Order of two Bloch levels at Γ in a body-centred tetragonal lattice with space group I4₁/amd

A particle in the infinite continuum has H = −∇² + V, with

V = −C₁
C₁ = cos 2x sin y sin z + cos x cos 2y cos z

The coordinates are the phases bᵢ·r of the conventional cell's reciprocal basis, so ∇² = ∂x² + ∂y² + 1.5∂z², with energies in units of ħ²b₁²/2m. Reciprocal vectors G = (h, j, l) have integer entries with h + j + l even, and |G|² = h² + j² + 1.5l².

At Bloch vector k = (0, 0, 0), sector A is even under (x, y, z) → (y + π/2, x + π/2, z + 3π/2), and odd under (−y + π/2, −x + 3π/2, z + π/2) and (x, y + π, −z). Sector B is even under (−x, y, z), and odd under (y + π/2, x + π/2, z + 3π/2) and (−x, y + π, −z). Bound their lowest levels, E_A and E_B, and Δ = E_B − E_A.

Bounds are rounded outwards (lower ones down, upper ones up). Percentages, and bounds on Δ for this V, come from the printed numbers.

Term by term V ≥ −(1×2) = −2, and subdividing the cell proves V ≥ v = −1.42.

Sector A has symmetrized waves of kinetic energy 2, 2.5, 6.5, …, of which eleven are needed.

function | kinetic energy t | mean square
f₁ = cos(x − y) | 2 | 1/2
f₂ = sin x sin z − cos y cos z | 2.5 | 1/2
f₃ = cos(2x + y) cos z + sin(x + 2y) sin z | 6.5 | 1/2
f₄ = cos(x + y) cos 2z | 8 | 1/4
f₅ = cos(3x + y) + cos(x + 3y) | 10 | 1
f₆ = cos(3x − y) − cos(x − 3y) | 10 | 1
f₇ = sin 3x sin z + cos 3y cos z | 10.5 | 1/2
f₈ = sin(2x − 2y) sin 2z | 14 | 1/4
f₉ = sin(3x − 2y) sin z − cos(2x − 3y) cos z | 14.5 | 1/2
f₁₀ = cos(3x + y) cos 2z − cos(x + 3y) cos 2z | 16 | 1/2
f₁₁ = cos(3x − y) cos 2z + cos(x − 3y) cos 2z | 16 | 1/2

C₁f₁ = −(1/4) f₂ + (1/4) f₃ + (1/4) f₇ − (1/4) f₉
Vf₁ = 0.25 f₂ − 0.25 f₃ − 0.25 f₇ + 0.25 f₉
C₁f₂ = −(1/4) f₁ − (1/4) f₄ − (1/8) f₅ + (1/8) f₆ + (1/4) f₈ + (1/8) f₁₀ − (1/8) f₁₁
Vf₂ = 0.25 f₁ + 0.25 f₄ + 0.125 f₅ − 0.125 f₆ − 0.25 f₈ − 0.125 f₁₀ + 0.125 f₁₁

So f₁ has energy θ = 2, and squared couplings (after normalization) w₂ = 0.25² = 0.0625, w₃ = 0.25² = 0.0625, w₇ = 0.25² = 0.0625 and w₉ = 0.25² = 0.0625. Orthogonal to f₁ and f₂, H ≥ t + v ≥ 6.5 − 1.42 = 5.08. So E = 1.864 is a lower bound if the Schur complement of H − E on f₁ and f₂ is nonnegative. Each other function lowers that by at most the product of its couplings over t + v − E, which leaves 1/2 × [[a, b], [b, c]], with
a = 0.136 − 0.0625/3.216 − 0.0625/7.216 − 0.0625/11.216 ≥ 0.1023
c = 0.636 − 0.03125/4.716 − 0.0625/6.716 − 0.03125/10.716 − 0.03125/12.716 ≥ 0.6146
b = 0.25
As a > 0 and ac ≥ b², E_A ≥ 1.864. From above, f₁ + u f₂ has energy (2 + 0.5 u + 2.5 u²)/(1 + u²), and u = −0.41 gives E_A ≤ 1.897.

Sector B starts at t = 2, 2.5, 6, …, of which nine are needed.

function | t | mean square
g₁ = cos x sin y | 2 | 1/4
g₂ = cos x sin z − sin y cos z | 2.5 | 1/2
g₃ = cos 2x sin y cos z + cos x cos 2y sin z | 6.5 | 1/4
g₄ = cos 3x sin y − cos x sin 3y | 10 | 1/2
g₅ = cos 2x sin 2z − cos 2y sin 2z | 10 | 1/2
g₆ = cos 3x sin z + sin 3y cos z | 10.5 | 1/2
g₇ = cos 2x cos 2y sin 2z | 14 | 1/8
g₈ = cos 3x cos 2y sin z − cos 2x sin 3y cos z | 14.5 | 1/4
g₉ = cos 3x sin y cos 2z + cos x sin 3y cos 2z | 16 | 1/4

C₁g₁ = (1/4) g₂ − (1/4) g₃ + (1/4) g₆ − (1/4) g₈
Vg₁ = −0.25 g₂ + 0.25 g₃ − 0.25 g₆ + 0.25 g₈
C₁g₂ = (1/2) g₁ + (1/4) g₄ − (1/4) g₅ + (1/2) g₇ − (1/4) g₉
Vg₂ = −0.5 g₁ − 0.25 g₄ + 0.25 g₅ − 0.5 g₇ + 0.25 g₉

Here θ = 2, and w₂ = 0.25²×2 = 0.125, w₃ = 0.25² = 0.0625, w₆ = 0.25²×2 = 0.125 and w₈ = 0.25² = 0.0625. Keeping g₁ and g₂, with E = 1.77 below 6 − 1.42:
a = 0.23 − 0.0625/3.31 − 0.125/7.31 − 0.0625/11.31 ≥ 0.188
c = 1.46 − 0.25/6.81 − 0.125/10.81 − 0.0625/12.81 ≥ 1.406
b = −0.5
As a > 0 and ac ≥ b², E_B ≥ 1.77. From above, g₁ + u g₂ has energy (2 − u + 5 u²)/(1 + 2 u²), and u = 0.37 gives E_B ≤ 1.82.

So far −0.127 ≤ Δ ≤ −0.044, which already puts B lower. Now let P project on a sector's n functions of least kinetic energy, listed above or not. Ritz's upper bound ignores the rest. Schur's lower bound keeps the couplings to them, but lowers V to −1.42 among them. Aronszajn's lowers W = V + 1.42 ≥ 0 to WP(PWP)⁻¹PW, and also bounds the second level, which Temple's inequality needs.

sector | n | Ritz (upper) | Schur | Aronszajn | Temple | (upper − best lower)/splitting | time
A | 1 | 2.00 | 1.01 | 1.05 | −5.98 | 1099% | 5 ms
A | 4 | 1.885 | 1.869 | 1.869 | 1.696 | 19% | 4 ms
A | 9 | 1.8767 | 1.8711 | 1.8712 | 1.7879 | 6.4% | 5 ms
A | 20 | 1.871780 | 1.871758 | 1.871758 | 1.871114 | 0.025% | 5 ms
A | 45 | 1.87176016 | 1.87175960 | 1.87175960 | 1.87173273 | 0.00065% | 8 ms
B | 1 | 2.00 | 0.95 | 1.03 | −2.43 | 1123% | 5 ms
B | 3 | 1.817 | 1.778 | 1.780 | 1.524 | 43% | 7 ms
B | 7 | 1.7912 | 1.7846 | 1.7847 | 1.7056 | 7.5% | 6 ms
B | 16 | 1.785370 | 1.785345 | 1.785345 | 1.784710 | 0.029% | 8 ms
B | 37 | 1.78534684 | 1.78534681 | 1.78534681 | 1.78534614 | 3.5×10⁻⁵% | 9 ms

Hence −0.08641335 ≤ Δ ≤ −0.08641276, and B is lower. Among all the levels at this k (uncertified), E_A is shared by bands 3 and 4 and E_B is band 2.

First-order perturbation theory gives Δ = 0, missing the splitting. Second order gives 2 − 0.0625/0.5 − 0.0625/4.5 − 0.0625/8.5 − 0.0625/12.5 ≈ 1.8488 for A, which is provably too low, by about 27% of |Δ|. For B it gives 2 − 0.125/0.5 − 0.0625/4.5 − 0.125/8.5 − 0.0625/12.5 ≈ 1.7164, which is provably too low, by about 80% of |Δ|.

With λV in place of V, the two unrounded second-order sums predict Δ ≈ −0.13235 λ².

λ | predicted | certified Δ
−1 | −0.132 | [−0.0865, −0.0864]
0.25 | −0.00827 | [−0.00793, −0.00792]
0.5 | −0.0331 | [−0.0285, −0.0284]
1 | −0.132 | [−0.0865, −0.0864]
2 | −0.529 | [−0.221, −0.220]
4 | −2.12 | [−0.541, −0.540]